A sum of squares for the cluster model in a field on a graph of six sites and nine bonds

Each site has a spin ½ with Pauli matrices X, Y, Z, and a string is a product of these. Enclose the lowest eigenvalue E₀ of
  (a) H = −X₁Z₂Z₃Z₄ − Z₁X₂Z₃Z₄ − 2Z₁Z₂X₃Z₄ − Z₁Z₂Z₃X₄Z₅Z₆ − Z₄X₅Z₆ − Z₄Z₅X₆ − 3X₁ − 3X₂ − 3X₃ − 2X₄ − X₅ − X₆
  (b) H = −2X₁Z₂Z₃Z₄ − 2Z₁X₂Z₃Z₄ − 2Z₁Z₂X₃Z₄ − 2Z₁Z₂Z₃X₄Z₅Z₆ − 2Z₄X₅Z₆ − 2Z₄Z₅X₆ − 3X₁ − 3X₂ − 3X₃ − X₄ − X₅ − X₆

Bounds are rounded outwards (lower ones down, upper ones up). Unless stated otherwise, percentages come from the rounded numbers as printed.

(a) Giving each term its own lowest eigenvalue, E₀ ≥ −20. The aim is to write the energy as a constant plus squares A†A, whose means cannot be negative. H is unchanged by the site permutations (1 2) and (5 6). Average the ground state over the group that these generate, and write ≃ between operators that then have equal means. Then H ≃ −2Z₁X₂Z₃Z₄ − 2Z₁Z₂X₃Z₄ − Z₁Z₂Z₃X₄Z₅Z₆ − 2Z₄Z₅X₆ − 6X₁ − 3X₃ − 2X₄ − 2X₅. In A†A, two strings with real coefficients leave a cross term only if they commute, and a relative factor i reverses that. Take
  A₁ = 3 − 3X₃ − Z₁Z₃Z₄ − iZ₁Z₂Y₃X₄Z₅Z₆
    A₁†A₁ = 20 − 18X₃ − 6Z₁Z₃Z₄ − 6Z₁Z₂Z₃X₄Z₅Z₆
  A₂ = 3 − Z₄Z₅X₆ − 3X₄ − iY₄X₅Z₆
    A₂†A₂ = 20 − 6Z₄Z₅X₆ − 18X₄ + 2X₄Y₅Y₆ − 6Z₄X₅Z₆ ≃ 20 − 12Z₄Z₅X₆ − 18X₄ + 2X₄Y₅Y₆
  A₃ = 10Z₄Z₅X₆ − iY₄X₅Z₆ − 9Z₄Z₅ − 3Y₅Y₆
    A₃†A₃ = 191 − 20X₄Y₅Y₆ − 180X₆ − 60Z₄X₅Z₆ ≃ 191 − 20X₄Y₅Y₆ − 180X₅ − 60Z₄Z₅X₆
  A₄ = 6 − X₁Z₂Z₃Z₄ − 2Z₁Z₂X₃Z₄ − 6X₂ + Z₁Z₃Z₄
    A₄² = 78 − 12X₁Z₂Z₃Z₄ − 24Z₁Z₂X₃Z₄ − 72X₂ + 12Z₁Z₃Z₄ + 4Y₁Y₃ − 12Z₁X₂Z₃Z₄ ≃ 78 − 24Z₁X₂Z₃Z₄ − 24Z₁Z₂X₃Z₄ − 72X₁ + 12Z₁Z₃Z₄ + 4Y₁Y₃
Let W = 30A₁†A₁ + 20A₂†A₂ + 2A₃†A₃ + 15A₄², and compare it with the energy term by term:
operator | coefficient in W | in 180H
Z₁X₂Z₃Z₄ | 15·(−24) = −360 | −360
Z₁Z₂X₃Z₄ | 15·(−24) = −360 | −360
Z₁Z₂Z₃X₄Z₅Z₆ | 30·(−6) = −180 | −180
Z₄Z₅X₆ | 20·(−12) + 2·(−60) = −360 | −360
X₁ | 15·(−72) = −1080 | −1080
X₃ | 30·(−18) = −540 | −540
X₄ | 20·(−18) = −360 | −360
X₅ | 2·(−180) = −360 | −360
Z₁Z₃Z₄ | 30·(−6) + 15·12 = 0 | 0
X₄Y₅Y₆ | 20·2 + 2·(−20) = 0 | 0
Y₁Y₃ | 15·4 = 60 | 0
1 | 30·20 + 20·20 + 2·191 + 15·78 = 2552 | 0
So 180H ≃ W − 2552 − 60Y₁Y₃. As ⟨W⟩ ≥ 0 and no string's mean exceeds 1 in size, E₀ ≥ (−2552 − 60)/180 = −653/45 ≥ −14.5112.

For an upper bound, start from the state with X₁ = X₂ = X₃ = X₄ = X₅ = X₆ = 1. With c = cos θ and s = sin θ, U = exp(iθG/2) has U†PU = cP + i·sPG if P anticommutes with G. Apply U in turn for
  G = Y₁Z₂X₃Z₄, c₁ = 24/25, s₁ = 7/25
  G = Z₄X₅Y₆, c₂ = 24/25, s₂ = 7/25
  G = Z₄Y₅X₆, c₃ = 24/25, s₃ = 7/25
Only products of the fixed strings have nonzero means in the starting state, so ⟨X₁Z₂Z₃Z₄⟩ = ⟨Z₁X₂Z₃Z₄⟩ = ⟨Z₁Z₂Z₃X₄Z₅Z₆⟩ = 0, ⟨Z₁Z₂X₃Z₄⟩ = s₁ = 7/25, ⟨Z₄X₅Z₆⟩ = s₂ = 7/25, ⟨Z₄Z₅X₆⟩ = s₃ = 7/25, ⟨X₁⟩ = ⟨X₂⟩ = c₁ = 24/25, ⟨X₃⟩ = 1, ⟨X₄⟩ = c₁c₂c₃ = 13824/15625, ⟨X₅⟩ = c₃ = 24/25, ⟨X₆⟩ = c₂ = 24/25. This gives ⟨H⟩ = −2·(7/25) − 7/25 − 7/25 − 3·(24/25) − 3·(24/25) − 3 − 2·(13824/15625) − 24/25 − 24/25 ≤ −13.5694.

Hence −14.5112 ≤ E₀ ≤ −13.5694, a gap of 6.9% of the trial energy's depth below the spectrum's mean (at 0). Numerically (uncertified) E₀ ≈ −13.7871, so the lower bound has 77% of the slack. Of the unrounded lower bound's slack in the ground state, in shares rounded to add up, the squares in turn hold 26%, 11%, 2%, 18%, and the leftover terms 43%.

(b) Term by term, E₀ ≥ −24. H is unchanged by the site permutations (1 2 3), (1 2) and (5 6). Average the ground state over the group that these generate, and write ≃ between operators that then have equal means. Then H ≃ −6Z₁Z₂X₃Z₄ − 2Z₁Z₂Z₃X₄Z₅Z₆ − 4Z₄Z₅X₆ − 9X₁ − X₄ − 2X₅. Take
  A₁ = 8 − 4Z₁Z₂X₃Z₄ − 2Z₁Z₂Z₃X₄Z₅Z₆ − 7X₁ + iX₁Y₂Z₃Z₄ − Y₁Y₄Z₅Z₆
    A₁†A₁ = 135 − 64Z₁Z₂X₃Z₄ − 32Z₁Z₂Z₃X₄Z₅Z₆ − 112X₁ − 16Y₁Y₄Z₅Z₆ + 16Y₃Y₄Z₅Z₆ − 8Y₁X₂Y₃ − 8X₁Z₂X₃X₄Z₅Z₆ − 4Y₁X₂Y₄Z₅Z₆ + 4X₁Z₂Z₃Z₄ ≃ 135 − 60Z₁Z₂X₃Z₄ − 32Z₁Z₂Z₃X₄Z₅Z₆ − 112X₁ − 8Y₁Y₂X₃ − 8Z₁X₂X₃X₄Z₅Z₆ − 4Y₁X₂Y₄Z₅Z₆
  A₂ = 2X₄ − X₅ + 2iY₄X₅Z₆
    A₂†A₂ = 9 − 4X₄X₅ − 8Z₄X₅Z₆ ≃ 9 − 4X₄X₅ − 8Z₄Z₅X₆
  A₃ = 4X₁Z₂Z₃Z₄ − 2X₂ − 2Y₁Y₃ − 4iX₁Y₂Z₃Z₄ − Y₃Y₄Z₅Z₆
    A₃†A₃ = 41 − 16Z₁Z₂X₃Z₄ − 32X₂ + 8X₁Z₂X₃X₄Z₅Z₆ + 8Y₁X₂Y₃ − 16X₁Z₂Z₃Z₄ + 4X₂Y₃Y₄Z₅Z₆ + 4Y₁Y₄Z₅Z₆ ≃ 41 − 32Z₁Z₂X₃Z₄ − 32X₁ + 8Z₁X₂X₃X₄Z₅Z₆ + 8Y₁Y₂X₃ + 4Y₁X₂Y₄Z₅Z₆ + 4Y₁Y₄Z₅Z₆
  A₄ = 4Z₄ − iY₄ − 2Z₄X₆ − 3X₅Z₆
    A₄†A₄ = 30 − 8X₄ − 16X₆ − 24Z₄X₅Z₆ + 4X₄X₆ ≃ 30 − 8X₄ − 16X₅ − 24Z₄Z₅X₆ + 4X₄X₅
Let W = A₁†A₁ + 2A₂†A₂ + A₃†A₃ + 2A₄†A₄:
operator | in W | in 16H
Z₁Z₂X₃Z₄ | −60 − 32 = −92 | −96
Z₁Z₂Z₃X₄Z₅Z₆ | −32 | −32
Z₄Z₅X₆ | 2·(−8) + 2·(−24) = −64 | −64
X₁ | −112 − 32 = −144 | −144
X₄ | 2·(−8) = −16 | −16
X₅ | 2·(−16) = −32 | −32
Y₁Y₂X₃ | −8 + 8 = 0 | 0
Z₁X₂X₃X₄Z₅Z₆ | −8 + 8 = 0 | 0
Y₁X₂Y₄Z₅Z₆ | −4 + 4 = 0 | 0
X₄X₅ | 2·(−4) + 2·4 = 0 | 0
Y₁Y₄Z₅Z₆ | 4 | 0
1 | 135 + 2·9 + 41 + 2·30 = 254 | 0
So 16H ≃ W − 254 − 4Z₁Z₂X₃Z₄ − 4Y₁Y₄Z₅Z₆. Thus E₀ ≥ (−254 − 4 − 4)/16 = −131/8 = −16.375.

For an upper bound, start from the state with X₁ = X₂ = X₃ = X₄ = X₅ = X₆ = 1. Apply U in turn for
  G = Y₄Z₅X₆, c₁ = 21/29, s₁ = 20/29
  G = Z₄X₅Y₆, c₂ = 3/5, s₂ = 4/5
  G = X₁Z₂Y₃Z₄, c₃ = 24/25, s₃ = 7/25
  G = Y₁Z₂X₃Z₄, c₄ = 24/25, s₄ = 7/25
Then ⟨X₁Z₂Z₃Z₄⟩ = s₃ = 7/25, ⟨Z₁X₂Z₃Z₄⟩ = ⟨Z₁Z₂Z₃X₄Z₅Z₆⟩ = 0, ⟨Z₁Z₂X₃Z₄⟩ = s₄ = 7/25, ⟨Z₄X₅Z₆⟩ = s₂ = 4/5, ⟨Z₄Z₅X₆⟩ = s₁ = 20/29, ⟨X₁⟩ = c₄ = 24/25, ⟨X₂⟩ = c₃c₄ = 576/625, ⟨X₃⟩ = c₃ = 24/25, ⟨X₄⟩ = c₁c₂c₃c₄ = 36288/90625, ⟨X₅⟩ = c₁ = 21/29, ⟨X₆⟩ = c₂ = 3/5. This gives ⟨H⟩ = −2·(7/25) − 2·(7/25) − 2·(4/5) − 2·(20/29) − 3·(24/25) − 3·(576/625) − 3·(24/25) − 36288/90625 − 21/29 − 3/5 ≤ −14.3486.

Hence −16.375 ≤ E₀ ≤ −14.3486, a gap of 14% of the trial energy's depth below the spectrum's mean (at 0). Numerically E₀ ≈ −15.3263, so the lower bound has 52% of the slack. The squares hold 41%, 13%, 8%, 13%, and the leftover terms 25%.